Searching for the best lower bound from a fixed number of operators: two C–C σ bonds and one C–H σ bond of housane with its C2–H9 bond stretched to 2.50 Å

Housane (C₅H₈, SMILES C1CC2CC12, with its heavy atoms numbered from the left), with its C2–H9 bond stretched from 1.09 to 2.50 Å. Bond lengths in Å: C1–C2 1.54; C2–C3 1.52. We keep 6 electrons in 6 localized RHF/6-31G orbitals, and freeze the other 32. Filled in the mean field: 1 = σ(C2–C3), 2 = σ(C1–C2), 3 = σ(C2–H9). Empty: 4 = σ*(C2–H9), 5 = σ*(C1–C2), 6 = σ*(C2–C3).

Let a_p and b_p remove an up and a down electron from orbital p, and E_pq = a_p†a_q + b_p†b_q. Then H = Σ h_pq E_pq + ½ Σ (pq|rs) (E_pq E_rs − δ_qr E_ps) is defined by these rounded integrals, with h_pq = h_qp and (pq|rs) = (qp|rs) = (rs|pq). Any others are set to zero. That can drop small repulsion integrals, apart from their mean field, which we add to h. With that and the rounding, this H is only a model of the active space. Energies are in millihartree.
h11 = −2795, h22 = −2763, h33 = −1846, h44 = −2016, h55 = −1873, h66 = −1875, h12 = −191, h13 = −12, h15 = 58, h16 = −268, h23 = −13, h24 = −29, h25 = 277, h26 = −59, h34 = −433, h35 = 42, h36 = −43, h45 = 10, h46 = −14, h56 = −46
(11|11) = 687, (11|22) = 407, (11|33) = 283, (11|44) = 381, (11|55) = 404, (11|66) = 627, (22|22) = 676, (22|33) = 281, (22|44) = 380, (22|55) = 616, (22|66) = 407, (33|33) = 413, (33|44) = 406, (33|55) = 276, (33|66) = 279, (44|44) = 470, (44|55) = 375, (44|66) = 379, (55|55) = 609, (55|66) = 405, (66|66) = 621
(12|12) = 15, (14|14) = 22, (15|15) = 17, (16|16) = 155, (24|24) = 22, (25|25) = 155, (26|26) = 17, (34|34) = 160, (45|45) = 22, (46|46) = 22, (56|56) = 19
(11|12) = 22, (11|25) = −89, (11|26) = 29, (11|34) = 126, (11|36) = 29, (11|45) = 24, (22|12) = 23, (22|15) = −29, (22|16) = 86, (22|34) = 126, (22|35) = −28, (22|46) = −24, (33|16) = 48, (33|24) = 15, (33|25) = −50, (33|34) = −41, (44|16) = 86, (44|25) = −89, (44|34) = 40, (55|12) = 16, (55|15) = −23, (55|16) = 89, (55|34) = 124, (55|35) = −25, (55|46) = −20, (66|12) = 15, (66|25) = −93, (66|26) = 23, (66|34) = 125, (66|36) = 26, (66|45) = 20
(13|14) = 15, (13|16) = 15, (14|46) = 20, (15|56) = 16, (16|25) = −45, (16|34) = 44, (23|24) = 15, (23|25) = −15, (24|45) = −20, (25|34) = −45, (26|56) = −16

E₀ is the lowest energy of this finite-basis H for 6 electrons with total spin 0. ⟨H⟩ is linear in the moments γ_pq = ⟨E_pq⟩ and Γ(pq|rs) = ⟨E_pq E_rs⟩ − δ_qr γ_ps, the spin-free one- and two-electron reduced density matrices (RDMs). As H is real, we can take the state to be real, with γ_pq = γ_qp and Γ(pq|rs) = Γ(rs|pq) = Γ(qp|sr). Minimizing ⟨H⟩ over all values of the moments that meet a chosen set of necessary conditions is a semidefinite program, and gives a lower bound (the variational 2-RDM method, or bootstrap).

Our operators are the excitations E_pq, the triplet excitations M_pq = √6 b_p†a_q, the singlet pairs S_pq = b_q a_p + b_p a_q, the triplet pairs T_pq = √6 a_q a_p, the hole pairs S† and T†, and c_p = √2 a_p and c†. The square roots only clear fractions. Averaging a state over all directions of its spin leaves γ and Γ unchanged, so we always do so, for trial states too. Then γ and Γ determine the averages of our operators' products. Normal ordering gives
⟨E_pq†E_rs⟩ = δ_pr γ_qs + Γ(qp|rs)
⟨S_pq†S_rs⟩ = Γ(pr|qs) + Γ(ps|qr)
For holes, add 2δ_pq w_rs + 2δ_rs w_pq − δ_ps w_rq − δ_rq w_ps to each Γ(pq|rs), where w = δ − γ.

The N-representability conditions that we impose are:
- Sum rules, two for the number of electrons and one for the total spin: Σ γ_pp = 6, Σ_r Γ(pq|rr) = 5γ_pq and Σ_r Γ(pr|rq) = −γ_pq.
- Box bounds: 0 ≤ γ_pp ≤ 2, 0 ≤ Γ(pp|qq) ≤ 4, and any other γ is within ±1 and Γ within ±2.
- ⟨A†A⟩ ≥ 0 for each single operator A above.
- The square O†O has ⟨O†O⟩ ≥ 0 for every real combination O of the operators in a chosen basis, so that their moment matrix ⟨A†B⟩ is positive semidefinite. It has a block for each type of operator, and the constant 1 counts as type E. Complete blocks give the P (S, T), Q (S†, T†) and G (E, M) conditions.

This H is small enough to diagonalize, so we do that first. To make a trial state, we take the main kets of the exact lowest state, and optimize and round their amplitudes. This trial state, which we don't normalize, gives an upper bound. In its kets, pq creates the singlet pair a_p†b_q† + a_q†b_p†, and pp creates a_p†b_p†.
ψ = 500|11 22 33⟩ − 181|11 22 44⟩ − 44|11 33 55⟩ − 42|22 33 66⟩ + 40|11 22 34⟩ + 17|11 44 55⟩ + 16|22 44 66⟩ + 11|11 22 45⟩ − 11|11 22 46⟩ + 10|11 25 34⟩ − 9|16 22 34⟩ + 9|16 25 33⟩ − 6|11 22 35⟩ − 6|11 25 44⟩ − 6|11 33 44⟩ − 6|22 33 44⟩ + 5|11 22 36⟩ + 5|16 22 44⟩ − 4|11 23 44⟩ + 4|11 25 33⟩ − 4|12 33 55⟩ − 4|16 25 44⟩ + 4|33 55 66⟩ − 3|11 33 66⟩ − 3|11 34 55⟩ − 3|12 33 66⟩ − 3|16 22 33⟩ − 3|22 33 55⟩ − 3|22 34 66⟩ − 2|11 33 56⟩ − 2|11 35 44⟩ − 2|22 33 56⟩ + 2|22 36 44⟩ − 2|44 55 66⟩ + |12 44 55⟩ + |16 34 55⟩ − |25 34 66⟩
Its energy is U ≈ −9273.507, and its correlation energy, counted from its first ket, is 96. The orbitals hold 1.98, 1.98, 1.75, 0.25, 0.02 and 0.02 electrons. By the gap we mean U minus the lower bound, and by a gain or loss a rise or fall of the lower bound. We also solve with complete blocks beforehand, and use that bound and E₀ to judge our progress and decide when to stop.

We start with these operators in the basis:
Complete blocks: M, S, T†
The bound is then −9472.2.

We may add 11 operators, and want the smallest gap. We first choose them greedily. At each step we look for single operators or small groups that would rule out the current minimizer, and shortlist them, mainly by cheap estimates that use ψ. We try each candidate by solving again, and keep the one that raises the bound most per operator. Those that we show or work through are picked afterwards: the winner, and a sample that favours large gains and violations. Choices are made before rounding, and ties or very near ties are broken arbitrarily. Gains, losses and computed bounds follow from the rounded gaps, so a very small gain or loss shows as zero. Moments, matrix entries, weights and other diagnostics are each rounded from unrounded values, so they can disagree in the last digits, or show as zero when small. Numbers are computed in floating point unless they are called proved. Proved bounds are rounded outwards, and the windows between them come from the printed numbers, as do percentages. By the minimizer we mean the optimal moments, taken near their analytic centre if they aren't unique.

The dual solution is a certificate: it writes ⟨H⟩ as the bound plus nonnegative terms, such as weighted squares. A term's slack is its value in ψ, so the slacks add up to the gap and show where the bound, or ψ, falls short. In a tight certificate, an operator's square can therefore have a large weight only if the operator nearly annihilates ψ. A certificate's split into squares isn't unique, so squares that we quote in different places can come from different splits. If a square averages to −v at the minimizer, forcing it up to zero should raise the bound by about kv²/2, where k is its stiffness. A new operator often gains more than that, since it allows other squares too. One extra solve gives the stiffness of every square: 1/k = gᵀ(∇²Φ)⁻¹g, where g is the gradient of that average with respect to the independent moments, and Φ = −μ Σ log det is the interior-point solver's barrier, summed over the blocks and scalar inequalities, at the central path's point with μ = gap/200.

Step 1. The gap is 198.7. We try 12 candidates, and show 10.
Slack in each block or other part of the certificate, leaving out any that rounds to zero: single operators 2, M 92, S 40, T† 65.
Terms with most slack, taking at most one from each block: the square of T12† + 0.28 T56† − 0.26 T13† + 0.26 T23† + … with weight 42 has 20; the square of S66 − 0.91 S16 − 0.87 S55 − 0.83 S25 + … with weight 48 has 17; the square of M36 + 0.98 M35 − 0.35 M46 − 0.32 M45 + … with weight 25 has 16.
(a) The minimizer has Γ(16|25) = 0.96 (0.07 in ψ; coefficient −90 in ⟨H⟩, counting every term with this moment), Γ(25|34) = 0.71 (0.07 in ψ; coefficient −90 in ⟨H⟩), γ22 = 1.80, γ44 = 0.44, γ66 = 0.16, Γ(16|43) = −0.14, Γ(16|61) = 0.00, Γ(25|52) = 0.00 and Γ(34|43) = −0.11. For O = E16 + 0.7 E34 − 0.6 E52,
⟨O†O⟩ = [γ66 + Γ(16|61)] + 0.49[γ44 + Γ(34|43)] + 0.36[γ22 + Γ(25|52)] + 1.4Γ(16|43) − 1.2Γ(16|25) − 0.84Γ(25|34) = 0.16 + 0.16 + 0.65 − 0.20 − 1.15 − 0.60 = −0.98, against 0.75 in ψ.
Adding E16, E34 and E52 would give the enlarged matrix the lowest eigenvalue −0.53, whose eigenvector's square has stiffness 230, which suggests a gain of 32. They gain 34.6.
(b) The minimizer has Γ(16|25) = 0.96 (0.07 in ψ; coefficient −90 in ⟨H⟩) and Γ(16|34) = −0.70 (−0.06 in ψ; coefficient 88 in ⟨H⟩). For A = E16, B = E34, C = E52 and D = E43,
⟨A†A⟩ = γ66 + Γ(16|61) = 0.16
⟨A†B⟩ = Γ(16|43) = −0.14, ⟨B†B⟩ = γ44 + Γ(34|43) = 0.33
⟨A†C⟩ = Γ(16|25) = 0.96, ⟨B†C⟩ = Γ(25|34) = 0.71, ⟨C†C⟩ = γ22 + Γ(25|52) = 1.81
⟨A†D⟩ = Γ(16|34) = −0.70, ⟨B†D⟩ = Γ(34|34) = −0.65, ⟨C†D⟩ = Γ(25|43) = 0.14, ⟨D†D⟩ = γ33 + Γ(34|43) = 1.53
So O = A + 0.7B − 0.6C + 0.5D has ⟨O†O⟩ = −1.8, against 0.71 in ψ.
Adding E16, E34, E43 and E52 would give eigenvalue −0.87 and stiffness 260, so we expect 98. They gain 84.0.
Gains from other candidates: E11 and E22 → 8.6; E16 and E52 → 13.8; E25, E43 and E61 → 37.1; S11† and S66† → 10.8; S22†, S25† and S55† → 18.7; S33† and S34† → 18.7; S33†, S34† and S44† → 25.1; S33† and S44† → 11.6.
We keep E16, E34, E43 and E52.

Step 2. The gap is 114.7. We try 31 candidates, and show 10.
Terms with most slack: the square of E16 + 0.78 E34 + 0.45 E43 − 0.43 E52 with weight 80 has 28; the square of S66 − 0.76 S16 + 0.74 S55 + 0.69 S25 + … with weight 49 has 13; the square of M25 + 0.83 M16 − 0.66 M66 − 0.63 M22 + … with weight 30 has 12.
(a) The minimizer has Γ(25|34) = 0.39 (0.07 in ψ; coefficient −90 in ⟨H⟩) and Γ(25|43) = 0.17 (−0.03 in ψ; coefficient −90 in ⟨H⟩). For A = E25, B = E34, C = E43 and D = E52,
⟨A†A⟩ = γ55 + Γ(25|52) = 0.14
⟨A†B⟩ = Γ(25|43) = 0.17, ⟨B†B⟩ = γ44 + Γ(34|43) = 0.43
⟨A†C⟩ = Γ(25|34) = 0.39, ⟨B†C⟩ = Γ(34|34) = −0.63, ⟨C†C⟩ = γ33 + Γ(34|43) = 1.52
⟨A†D⟩ = Γ(25|25) = −0.40, ⟨B†D⟩ = Γ(25|34) = 0.39, ⟨C†D⟩ = Γ(25|43) = 0.17, ⟨D†D⟩ = γ22 + Γ(25|52) = 1.84
So O = A − 0.8B − 0.5C + 0.4D has ⟨O†O⟩ = −0.71, against 0.25 in ψ.
Adding E25 would give eigenvalue −0.43 and stiffness 330, so we expect 31. It gains 35.1.
(b) The minimizer has Γ(11|11) = 1.68 (1.98 in ψ), Γ(16|16) = −0.42 (−0.17 in ψ; coefficient 155 in ⟨H⟩), γ11 = 1.840, γ66 = 0.14 and Γ(66|66) = 0.11. For O = S11† + 0.2 S66†,
⟨O†O⟩ = [4 − 4γ11 + 2Γ(11|11)] + 0.04[4 − 4γ66 + 2Γ(66|66)] + 0.8Γ(16|16) = 0.000 + 0.146 − 0.336 = −0.190, against 0.054 in ψ.
Adding S11† and S66† would give eigenvalue −0.19 and stiffness 940, so we expect 17. They gain 11.6.
(c) The minimizer has Γ(15|51) = −0.140 (−0.02 in ψ; coefficient 17 in ⟨H⟩), Γ(15|61) = −0.063 (0.00 in ψ; coefficient 0 in ⟨H⟩), γ55 = 0.140, γ56 = 0.022 and Γ(16|61) = 0.00. For O = E15 + 0.3 E16,
⟨O†O⟩ = [γ55 + Γ(15|51)] + 0.09[γ66 + Γ(16|61)] + 0.6[γ56 + Γ(15|61)] = 0.0000 + 0.0126 − 0.0246 = −0.0120, against 0.0034 in ψ.
Adding E15 would give eigenvalue −0.048 and stiffness 290, so we expect 0.3. It gains 0.5.
Gains from other candidates: E33 → 3.0; E35 → 0.7; E36 → 0.3; E55 → 1.4; E61 → 10.0; S33† and S34† → 15.2; T15 and T16 → 0.9.
We keep E25, which moves an electron from σ*(C1–C2) to σ(C1–C2). Since E25 puts an electron into the nearly full σ(C1–C2), it nearly annihilates ψ, and its square averages to only 0.022 there. The new certificate has E25 in the square of E16 − 0.65 E25 + 0.56 E34 + 0.35 E43 + …, with weight 102, and its cross terms with E25 supply −47 of the coefficient −90 of Γ(25|34) in ⟨H⟩.

In tables, O combines the new operators, and perhaps some already in the basis, so that its square has a negative average at the minimizer.

Steps 3 to 6, showing only what we keep:
step | gap | add | O | ⟨O†O⟩ | in ψ | gain
3 | 79.6 | E61 | E16 − E25 − 0.4 E52 + 0.4 E61 | −0.29 | 0.32 | 19.2
4 | 60.4 | S33†, S34†, S44† | S33† − 0.8 S34† + 0.3 S44† | −0.71 | 0.005 | 23.4
5 | 37.0 | E44 | E25 − 0.9 E16 − 0.5 E44 + 0.2 E52 − 0.2 E61 | −0.13 | 0.12 | 6.4
6 | 30.6 | S11† | S11† + 0.8 S33† + 0.4 S44† | −0.18 | 0.067 | 1.8

With 11 operators added, the bound is −9302.34 and the gap is 28.83.

Later choices can make earlier ones redundant, so we next try swaps. We take out each of the added operators in turn, try up to 20 likely others in its place, and list the best of them. For up to seven rounds we make the best swap, unless it gains very little. After the first round, a table may show only the best swap and a random sample of the others.

Swap 1. The gap is 28.83.
Slack by part: single operators 1.1, E 4.4, M 10.3, S 7.7, S† 1.9, T† 3.4.
take out | gap without it | put in | gap then
E16 | 72.7 | S66† | 66.6
E25 | 73.0 | S66† | 67.2
E34 | 65.6 | S66† | 61.1
E43 | 81.8 | S66† | 76.7
E44 | 35.3 | S66† | 30.7
E52 | 43.7 | S66† | 39.6
E61 | 43.6 | S66† | 37.9
S11† | 30.6 | S22† | 28.98
S33† | 55.7 | S66† | 47.9
S34† | 49.7 | S66† | 43.1
S44† | 41.6 | S66† | 36.3
These swaps would gain very little, if anything, so we stop.

A greedy search favours the blocks that it has already opened. So for each block that lacks more than 6 operators at the start, we also try filling it first, and using the others only once it stops gaining. In both stages we undo any last steps that gain little per operator. These are the operators picked, with the gap after each:
Block E first: E16, E34, E43 and E52 → 114.7; E25 → 79.6; E61 → 60.4; E22 and E33 → 47.8; E44 → 40.1; the constant → 29.54; E55 → 14.41.
Block S† first: we end with the same operators as the greedy search.
Block T first: we find no operator or small group in it that is worth adding.
We also try a beam search, with a tighter shortlist. It extends each basis by only its most promising candidates, and keeps the best four such bases of each size, counting those with equal gaps as one. It picks these, with the gap after each: E16 and E52 → 184.9; E25, E34, E43 and E61 → 60.4; E33 → 59.4; the constant → 46.2; E44 → 30.8; E11 → 29.62; E66 → 14.37.

We can also work downwards, by completing blocks and then repeatedly dropping the new operators that the certificate needs least, until few enough are left:
blocks completed | new operators | gap with them all | left after pruning | gap
E | 37 | 8.49 | 1, E16, E22, E25, E33, E34, E43, E44, E52, E55, E61 | 14.41
all | 85 | 3.75 | 1, E16, E22, E25, E33, E34, E43, E44, E52, E55, E61 | 14.41
We also try completing block S† or block T, but even that doesn't beat the greedy choice, so we don't prune them.

The best choice that we kept is the constant, E11, E16, E25, E33, E34, E43, E44, E52, E61 and E66, with a gap of 14.37 against the greedy 28.83. It has 7 operators in common with the greedy choice.

Completing every block, which gives all of P, Q and G, would leave a gap of 3.75. Adding the T1 and T2 conditions as well, ⟨O†O + OO†⟩ ≥ 0 for every cubic O, would leave 0.576.

The sum-of-squares certificate for the conditions that we chose, rounded to rational numbers and verified in exact arithmetic, proves E₀ ≥ −9287.89. These are some of its main squares:
weight | operator | slack
382 | E11 + 0.99 E66 + 0.51 E33 − 3.01 + … | 0.5
334 | E16 − 0.22 E25 + 0.12 E34 + 0.11 E61 + … | 0.6
298 | E25 − 0.12 E34 + 0.11 E52 − 0.09 E43 + … | 0.4
159 | E33 − 0.86 E34 + 0.8 E44 − 1.87 + … | 1.2
27 | M44 − 0.53 M34 + 0.4 M22 + 0.25 M33 + … | 0.3
11 | S44 + 0.48 S34 + 0.36 S33 + 0.31 S16 + … | 0.6
The sum E11 + E66 counts the electrons in σ(C2–C3) and σ*(C2–C3) together, and that number fluctuates much less than its parts: its variance is 0.0020 in ψ, against 0.032 for E11 alone.
To see why E16 and E61 go together, note that E16|22 33 66⟩ = E61|11 22 33⟩. These kets have amplitudes −42 and 500 in ψ, so they cancel in E16 + 0.084 E61. Its square averages to 0.0056 in ψ, against 0.020 for E16 alone.
Note that E25|11 33 55⟩ = E52|11 22 33⟩. These kets have amplitudes −44 and 500 in ψ, so they cancel in E25 + 0.088 E52. Its square averages to 0.0064 in ψ, against 0.022 for E25 alone.

With the trial state, we have proved −9287.89 ≤ E₀ ≤ −9273.50, a window of 14.39, or 15% of ψ's correlation energy. Our earlier diagonalization gave E₀ ≈ −9274.00, so the lower bound is off by 13.89 and the upper by 0.50.